Density-matrix bounds for HMgSH as S–Mg–H1 bends, (8e, 8o)

The model geometry is planar Cs, with these bond lengths in Å: Mg–S 2.32; Mg–H1 1.69; S–H2 1.34. Angles: S–Mg–H1 180°, H2–S–Mg 94°. From there the angle S–Mg–H1 is set to θ = 90°, 105°, 120°, 135°, 150°, 165° and 180°, the two arms turning rigidly in the molecular plane, so that the dihedral H2–S–Mg–H1 is 0°. At each point H is the Coulomb Hamiltonian of 8 electrons in the 8 natural orbitals of a ¹A′ CASSCF/cc-pVDZ solution, with 11 inner orbitals (9 a′, 2 a″) kept full. This finite model is defined by its integrals in double precision, and its lower bounds say nothing about the continuum.

Orbitals at 165° (Cs labels; main atomic weights; outer means beyond the valence shells):
1 (a″): S 3pπ
2 (a′): σ(Mg–S, S–H2); S 3p 68%, H2 1s 21%
3 (a′): σ(Mg–S, Mg–H, S–H); S 3p 58%, S 3s 14%
4 (a′): σ(Mg–H1); H1 1s 61%, S 3p 17%
5 (a′): σ*(Mg–H1); Mg 3s 46%, H1 1s 26%
6 (a′): σ*(S–H2); H2 1s 36%, S 3p 32%, non-valence 12%
7 (a″): outer S d
8 (a′): outer

E(θ) is H's lowest singlet eigenvalue, in millihartree (mEh) from −598.332 hartree. The correlation energy will mean its depth below the restricted Hartree–Fock solution of H that is reached from Φ, the closed-shell determinant of these orbitals with most weight in that state. How do the lower bounds hold up along this path, and do MP2 or coupled cluster fall below them?

Energy bounds are rounded outwards (lower ones down, upper ones up), and MP2, CCSD and CCSD(T) energies towards E. The bounds' gaps, and the percentages that follow, come from the printed numbers.

⟨H⟩ is linear in the one- and two-electron density matrices (the moments), so its minimum under conditions that every state obeys is a lower bound, here certified in interval arithmetic. The minimizing moments are called the optimum. With annihilators a, occupations n = a†a and their total N, ⟨B†B⟩ ≥ 0 for any linear combination B of monomials aa (D), a†a† (Q) or a†a (G). For aaa (T1) or a†aa (T2), the three-electron terms cancel in ⟨B†B + BB†⟩ ≥ 0. The moments are spin-invariant, and obey the sum rules ⟨X(N − 8)⟩ = ⟨XS_z⟩ = 0 for X = 1 or a†a.

Full CI gives the trial state Ψ (¹A′), which is numerically exact, so the gaps below are the lower bounds' own slack.
θ | natural occupations | weight of Φ | correlation energy | E ≤
90° | 1.98 1.98 1.98 1.94 0.06 0.03 0.02 0.02 | 0.94 | 68.7 | −11.748
105° | 1.98 1.98 1.98 1.95 0.05 0.03 0.02 0.02 | 0.94 | 66.0 | −30.331
120° | 1.98 1.98 1.98 1.96 0.04 0.03 0.02 0.02 | 0.95 | 64.5 | −43.465
135° | 1.98 1.98 1.97 1.96 0.04 0.03 0.02 0.02 | 0.95 | 63.8 | −52.823
150° | 1.98 1.98 1.97 1.96 0.04 0.03 0.02 0.02 | 0.95 | 63.5 | −59.316
165° | 1.98 1.98 1.97 1.97 0.04 0.03 0.02 0.02 | 0.95 | 63.4 | −63.257
180° | 1.99 1.98 1.97 1.97 0.03 0.03 0.02 0.02 | 0.95 | 63.6 | −64.768

Lower bounds, with each gap as a share of the correlation energy:
θ | DQ | DQG | DQG+T1 | DQG+T1+T2
90° | −187.7 (256%) | −18.42 (9.7%) | −12.864 (1.6%) | −11.834 (0.13%)
105° | −200.0 (257%) | −36.95 (10%) | −31.407 (1.6%) | −30.415 (0.13%)
120° | −210.2 (259%) | −50.00 (10%) | −44.550 (1.7%) | −43.548 (0.13%)
135° | −225.6 (271%) | −58.73 (9.3%) | −53.996 (1.8%) | −52.894 (0.11%)
150° | −242.6 (289%) | −64.50 (8.2%) | −60.570 (2.0%) | −59.387 (0.11%)
165° | −250.0 (295%) | −68.38 (8.1%) | −64.516 (2.0%) | −63.330 (0.12%)
180° | −254.9 (299%) | −69.89 (8.1%) | −66.031 (2.0%) | −64.843 (0.12%)
mean seconds | 0.3 | 0.4 | 0.9 | 6.4

Next is the DQG optimum, uncertified. An eigenvalue is the least value of a condition's mean square over B with coefficients of norm 1 (– if above −10⁻⁵).
θ | DQG gap | largest difference from Ψ's occupations | T1 eigenvalue | T2 eigenvalue | gap closed by T1
90° | 6.672 | 0.0046 | −0.0049 | −0.011 | 83%
105° | 6.619 | 0.0046 | −0.0052 | −0.0084 | 84%
120° | 6.535 | 0.0046 | −0.0053 | −0.0084 | 83%
135° | 5.907 | 0.0042 | −0.0049 | −0.0081 | 80%
150° | 5.184 | 0.0052 | −0.0046 | −0.0080 | 76%
165° | 5.123 | 0.0053 | −0.0045 | −0.0075 | 75%
180° | 5.122 | 0.0054 | −0.0045 | −0.0075 | 75%

At 90°, where the DQG gap is largest in mEh, Ψ has the leading weights |22220000⟩ 0.937, |22202000⟩ 0.031, |22020200⟩ 0.0043 (digits are occupations of that point's natural orbitals, in order). The DQG optimum violates T1, for example on orbitals 1 [σ(Mg–S, S–H2)], 3 [on S] and 6 [σ*(S–H2)]. For B = a₆↓a₃↑a₁↑ (braces are anticommutators), {B†, B} = n₁↑n₃↑n₆↓ + (1−n₁↑)(1−n₃↑)(1−n₆↓) = 1 − n₁↑ − n₃↑ − n₆↓ + n₁↑n₃↑ + n₁↑n₆↓ + n₃↑n₆↓ has the mean 0.0018 in Ψ, but −0.0019 in that optimum. Alone, this inequality gives E ≥ −18.31, closing 1.6% of the gap.

That optimum also violates T2, for example on orbitals 1 [σ(Mg–S, S–H2)], 3 [on S], 6 [σ*(S–H2)] and 7 [outer S d]. Take B₁ = a†₇↓a₆↑a₃↓ and B₂ = a†₇↓a₆↑a₁↓.
rounded mean of | Ψ | DQG
{B₁†, B₁} = n₃↓n₆↑(1−n₇↓) + (1−n₃↓)(1−n₆↑)n₇↓ = n₇↓ + n₃↓n₆↑ − n₃↓n₇↓ − n₆↑n₇↓ | 0.0098 | 0.0051
{B₂†, B₂} = n₁↓n₆↑(1−n₇↓) + (1−n₁↓)(1−n₆↑)n₇↓ | 0.0092 | 0.0046
{B₁†, B₂} = [n₆↑(1−n₇↓) − (1−n₆↑)n₇↓]a†₃↓a₁↓ = (n₆↑ − n₇↓)a†₃↓a₁↓ | 0.0066 | 0.0063
In the last column the cross term's size exceeds the Cauchy–Schwarz limit √(0.0051×0.0046) = 0.0048. For B = B₁ − B₂, ⟨B†B + BB†⟩ = 0.0051 + 0.0046 − 2×0.0063 = −0.0029, against 0.0058 in Ψ. Alone, this 2×2 block gives E ≥ −18.38, closing 0.6% of the gap.

At 165°, Ψ has the leading weights |22220000⟩ 0.953, |22202000⟩ 0.010, |22020200⟩ 0.0035. The DQG optimum violates T1, for example on orbitals 1 [S 3pπ], 2 [σ(Mg–S, S–H2)], 3 [σ(Mg–S, Mg–H, S–H)], 6 [σ*(S–H2)] and 7 [outer S d]. Take B₁ = a₆↑a₃↑a₂↑ and B₂ = a₇↑a₂↑a₁↑.
rounded mean of | Ψ | DQG
{B₁†, B₁} = n₂↑n₃↑n₆↑ + (1−n₂↑)(1−n₃↑)(1−n₆↑) = 1 − n₂↑ − n₃↑ − n₆↑ + n₂↑n₃↑ + n₂↑n₆↑ + n₃↑n₆↑ | 0.0026 | 0.0011
{B₂†, B₂} = n₁↑n₂↑n₇↑ + (1−n₁↑)(1−n₂↑)(1−n₇↑) | 0.0020 | −0.0002
{B₁†, B₂} = −[n₂↑ + (1−n₂↑)]a†₃↑a†₆↑a₇↑a₁↑ = −a†₃↑a†₆↑a₇↑a₁↑ | 0.0008 | 0.0010
The last column's −0.0002 for B₂ is already impossible, and the cross term makes it worse. For B = B₁ − B₂, ⟨B†B + BB†⟩ = 0.0011 − 0.0002 − 2×0.0010 = −0.0011, against 0.0030 in Ψ. Alone, this 2×2 block gives E ≥ −68.35, closing 0.6% of the gap.

That optimum also violates T2, for example on orbitals 1 [S 3pπ], 5 [σ*(Mg–H1)], 6 [σ*(S–H2)] and 7 [outer S d]. Take B₁ = a†₅↓a₇↑a₁↑ and B₂ = a†₆↓a₇↑a₁↑.
rounded mean of | Ψ | DQG
{B₁†, B₁} = n₁↑(1−n₅↓)n₇↑ + (1−n₁↑)n₅↓(1−n₇↑) = n₅↓ − n₁↑n₅↓ + n₁↑n₇↑ − n₅↓n₇↑ | 0.0026 | 0.0007
{B₂†, B₂} = n₁↑(1−n₆↓)n₇↑ + (1−n₁↑)n₆↓(1−n₇↑) | 0.0027 | 0.0006
{B₁†, B₂} = −[n₁↑n₇↑ − (1−n₁↑)(1−n₇↑)]a†₆↓a₅↓ = (1 − n₁↑ − n₇↑)a†₆↓a₅↓ | 0.0001 | 0.0014
In the last column the cross term's size exceeds the Cauchy–Schwarz limit √(0.0007×0.0006) = 0.0006. For B = B₁ − B₂, ⟨B†B + BB†⟩ = 0.0007 + 0.0006 − 2×0.0014 = −0.0015, against 0.0051 in Ψ. Alone, this 2×2 block gains next to nothing.

At 180°, Ψ has the leading weights |22220000⟩ 0.953, |22202000⟩ 0.0090, |22020200⟩ 0.0032. The DQG optimum violates T1, for example on orbitals 1 [S 3pπ], 6 [σ*(S–H2)], 7 [outer S d] and 8 [outer]. Take B₁ = a₇↑a₆↑a₁↑ and B₂ = a₈↑a₇↑a₁↑.
rounded mean of | Ψ | DQG
{B₁†, B₁} = n₁↑n₆↑n₇↑ + (1−n₁↑)(1−n₆↑)(1−n₇↑) = 1 − n₁↑ − n₆↑ − n₇↑ + n₁↑n₆↑ + n₁↑n₇↑ + n₆↑n₇↑ | 0.0008 | 0.0015
{B₂†, B₂} = n₁↑n₇↑n₈↑ + (1−n₁↑)(1−n₇↑)(1−n₈↑) | 0.0007 | −0.0003
{B₁†, B₂} = −[n₁↑n₇↑ − (1−n₁↑)(1−n₇↑)]a†₆↑a₈↑ = (1 − n₁↑ − n₇↑)a†₆↑a₈↑ | −0.0006 | −0.0015
The last column's −0.0003 for B₂ is already impossible, and the cross term makes it worse. For B = B₁ + B₂, ⟨B†B + BB†⟩ = 0.0015 − 0.0003 − 2×0.0015 = −0.0018, against 0.0003 in Ψ. Alone, this 2×2 block, the better of two tried, gives E ≥ −69.79, closing 2.0% of the gap.

MP2, CCSD (iterated from the CISD amplitudes) and CCSD(T) are floating-point values for the same H, on the restricted Hartree–Fock solution that Φ relaxes to.
θ | HOMO–LUMO gap (hartree) | MP2 | CCSD | CCSD(T)
90° | 0.56 | 9.4 | −11.630 | −11.691
105° | 0.62 | −10.8 | −30.218 | −30.274
120° | 0.66 | −24.9 | −43.353 | −43.407
135° | 0.68 | −35.6 | −52.687 | −52.751
150° | 0.69 | −43.5 | −59.143 | −59.226
165° | 0.69 | −47.7 | −63.079 | −63.163
180° | 0.69 | −49.4 | −64.586 | −64.671
All the values shown lie above the upper bounds, and so above E.

One point's lower bound and another's upper bound enclose E(90°) − E(180°), which the trial energies put at 53.02.
conditions | at least | at most | width over that
DQG | −18.42 − (−64.768) = 46.348 | −11.748 − (−69.89) = 58.142 | 22%
DQG+T1 | −12.864 − (−64.768) = 51.904 | −11.748 − (−66.031) = 54.283 | 4.5%
DQG+T1+T2 | −11.834 − (−64.768) = 52.934 | −11.748 − (−64.843) = 53.095 | 0.30%
DQG+T1 proves that 180° is the lowest of these points in this orbital space, whereas DQG cannot rule out 165°.